Energy bounds for the spin-3/2 Heisenberg chain with period-doubling bonds

An infinite chain has spins Sₙ of length 3/2 (ħ = 1). A bond of type A adds Sₙ·Sₙ₊₁ to H, and one of type B adds −0.5 Sₙ·Sₙ₊₁. The letters are those of the infinite word that A → AB, B → AA generates. Bound the ground-state energy per site, e.

Bounds are rounded outwards (lower ones down, upper ones up). Gaps come from the printed bounds.

The word begins ABAAABABABAAABAAABAAABAB. The letter counts transform by [[1, 2], [1, 0]], with leading eigenvalue 2, so A and B have frequencies 2/3 and 1/3. Counting longer words in the substituted ones gives theirs likewise. Share each term equally among the windows of three spins that hold it. H is the sum of the windows' operators, so e is at least the mean of their lowest levels.

bonds | frequency | operator | lowest level
AA | 1/3 | 0.5 S₁·S₂ + 0.5 S₂·S₃ | −3
AB | 1/3 | 0.5 S₁·S₂ − 0.25 S₂·S₃ | −2.20532
BA | 1/3 | −0.25 S₁·S₂ + 0.5 S₂·S₃ | −2.20532

So e ≥ −2.4703.

On four spins equal shares give −2.4705. Shares may depend on the word, if they still add up along the chain. These optimized and rounded ones do better:

bonds | frequency | operator | lowest level
AAA | 1/6 | 0.3 S₁·S₂ + 0.4 S₂·S₃ + 0.3 S₃·S₄ | −3.0213
AAB | 1/6 | 0.3 S₁·S₂ + 0.7 S₂·S₃ − 0.25 S₃·S₄ | −3.5264
ABA | 1/3 | 0 | 0
BAA | 1/6 | −0.25 S₁·S₂ + 0.7 S₂·S₃ + 0.3 S₃·S₄ | −3.5264
BAB | 1/6 | −0.25 S₁·S₂ + S₂·S₃ − 0.25 S₃·S₄ | −4.4106

So e ≥ −2.4142.

From above, cut the chain into blocks in symmetrized ground states, so that cut bonds average to zero. For example, open blocks have ground energies −3.750 for A, −1.125 for B, −9.181 for AAA, −6.980 for AAB, −7.948 for ABA and −5.431 for BAB. Optimized cuts give e ≤ −1.87499 for blocks of up to 2 spins, −2.192 for 4, −2.226 for 6 and −2.260 for 8. With up to six, the main blocks are ABAAA (38% of the spins), AAABA (37%) and AAA (17%). After 10 substitutions A and B become blocks of 1024 and 1024 spins that tile the chain with the frequencies of A and B. On them, matrix-product states of bond dimension 16 have energies of at most −2385.41 and −2385.41, so the mean energy over the mean length gives e ≤ −2.329.

In the optimized lower bounds below, each window may pass to the next any operator on their common spins, which can beat the shares printed above. A gap is the distance to −2.329, as a fraction of |e| ≈ 2.329.

spins | words | equal shares | gap | optimized | gap | time
3 | 3 | −2.4703 | 6.1% | −2.4703 | 6.1% | 0.2 s
4 | 5 | −2.4705 | 6.1% | −2.412 | 3.6% | 0.6 s
5 | 6 | −2.412 | 3.6% | −2.377 | 2.1% | 2 s

Hence −2.377 ≤ e ≤ −2.329. The lower bound comes from the optimized windows of five spins in this table, by a separate certificate that is not printed.